The head of the 1 ← 0 band of ⁹Be¹⁶O

For the ¹Σ⁺ state of ⁹Be¹⁶O, let ρ = r/(1.346 Å) > 0 be the scaled bond length and z = 1 − 1/ρ. At rotational quantum number J, in cm⁻¹,

H_J = 1.614(−d²/dρ² + J(J + 1)/ρ²) + V, V = 319400z² − 264000z³ − 253000z⁴ + 746000z⁵ + 3300000z⁶.

The constant B = 1.614 belongs to the reduced mass 5.7643 u. V was fitted to CCSD(T)/def2-TZVPP energies from 1.12 to 1.70 Å (rms error 2 cm⁻¹ about its unrounded minimum) and made to keep a single well outside that range; the rounded numbers define H_J.

Its eigenvalues are E(v, J), v = 0, 1, …. The R branch has lines R(J) = E(1, J + 1) − E(0, J). Find a J at which they stop rising and turn back, and prove it. All claims are about this model, not about experiment.

Bounds, including derived ones, are rounded outwards (lower ones down, upper ones up). Widths come from the rounded bounds, not all of which are printed.

An uncertified grid solution has rotational constants B₀ = 1.60410 and B₁ = 1.58447. With m = J + 1 the lines are then near 1411.09 + 3.18857m − 0.01963m², highest at J ≈ 80.2. The centrifugal term −4Dm³, with D = 1.614²/319400 = 8.16×10⁻⁶, moves this to 68.3, and the grid's own lines peak at J = 69. A proof needs opposite signs for

R(69) − R(68) = E(1, 70) − E(1, 69) − E(0, 69) + E(0, 68),
R(70) − R(69) = E(1, 71) − E(1, 70) − E(0, 70) + E(0, 69).

Upper bounds alone decide neither. Sharp lower bounds up to v = 1 need a rough one on v = 2. Sturm's theorem gives V ≥ 256000(z + 0.003)² − 13 on z < 1. This Kratzer potential has the exact levels 256000·1.003²·(1 − g/n²) − 13, with g = 256000/1.614 = 158612.144 and n = v + ½ + √(g + (J + ½)²). Hence E(2, 68) ≥ 10453 (n = 406.609383), E(2, 69) ≥ 10660 (n = 406.780093), E(2, 70) ≥ 10870 (n = 406.953203) and E(2, 71) ≥ 11083 (n = 407.128711).

At J = 70, the 2 functions ρ^(434.2 + k) exp(−420ρ), k = 0, 1, have Ritz values θ = 8486.66, 9800.62, rounded up. The residuals (H − θᵢ)φᵢ of the Ritz vectors have the Gram matrix

G ≈ [608.0, −213.2; −213.2, 2137].

The distances to 10870 are d = 2383, 1069. Lehmann's lower bounds are the eigenvalues of the matrix form of Temple's formula,

θᵢδᵢⱼ − Gᵢⱼ/√(dᵢdⱼ) ≈ [8486.40, 0.13; 0.13, 9798.62],

namely E(0, 70) ≥ 8486.39 and E(1, 70) ≥ 9798.61.

The table's first two rows take their upper bounds from ρ^434.2 to ρ^435.2, times exp(−420ρ), and each later row adds one power at either end. Widths of enclosures are relative to 2B = 3.228, the spacing of lines near the band's origin. Bounds that are not printed are kept to 6 decimals. Lehmann's times leave out optimizing the Kratzer potential and the exponents.

lower bounds | width of E(0, 70) | width of E(1, 70) | R(69) − R(68) | R(70) − R(69) | time
Kratzer | 1810% | 4540% | [−205, 206] | [−204, 206] | 200 ms
Lehmann, 2 functions | 8.4% | 62% | [−2.6, 2.4] | [−2.4, 2.6] | 20 ms
Lehmann, 4 functions | 0.14% | 60% | [−2.0, 2.0] | [−2.0, 2.0] | 20 ms
Lehmann, 6 functions | 0.0052% | 0.11% | [−0.0003, 0.0075] | [−0.0510, −0.0443] | 30 ms
Lehmann, 8 functions | 6.2×10⁻⁵% | 0.0019% | [0.00335, 0.00347] | [−0.04792, −0.04778] | 30 ms
Lehmann, 10 functions | 3.1×10⁻⁵% | 3.1×10⁻⁵% | [0.003416, 0.003420] | [−0.047844, −0.047840] | 40 ms

Both signs are first decided with 8 functions. The last row gives

J | E(0, J) | E(1, J + 1) | R(J)
68 | [8062.351082, 8062.351083] | [9589.366268, 9589.366269] | [1527.015185, 1527.015187]
69 | [8273.053327, 8273.053328] | [9800.071931, 9800.071932] | [1527.018603, 1527.018605]
70 | [8486.495142, 8486.495143] | [10013.465904, 10013.465905] | [1526.970761, 1526.970763]

So the R branch of ⁹Be¹⁶O turns back at J = 69, about 116 cm⁻¹ above the band's origin. The rigid estimate 80.2 is 11 lines too late, and the corrected one, 68.3, is 1 line too early.

Gaps and ratios use the printed bounds unless stated. Intermediate decimals and uncertified values are each rounded from full precision.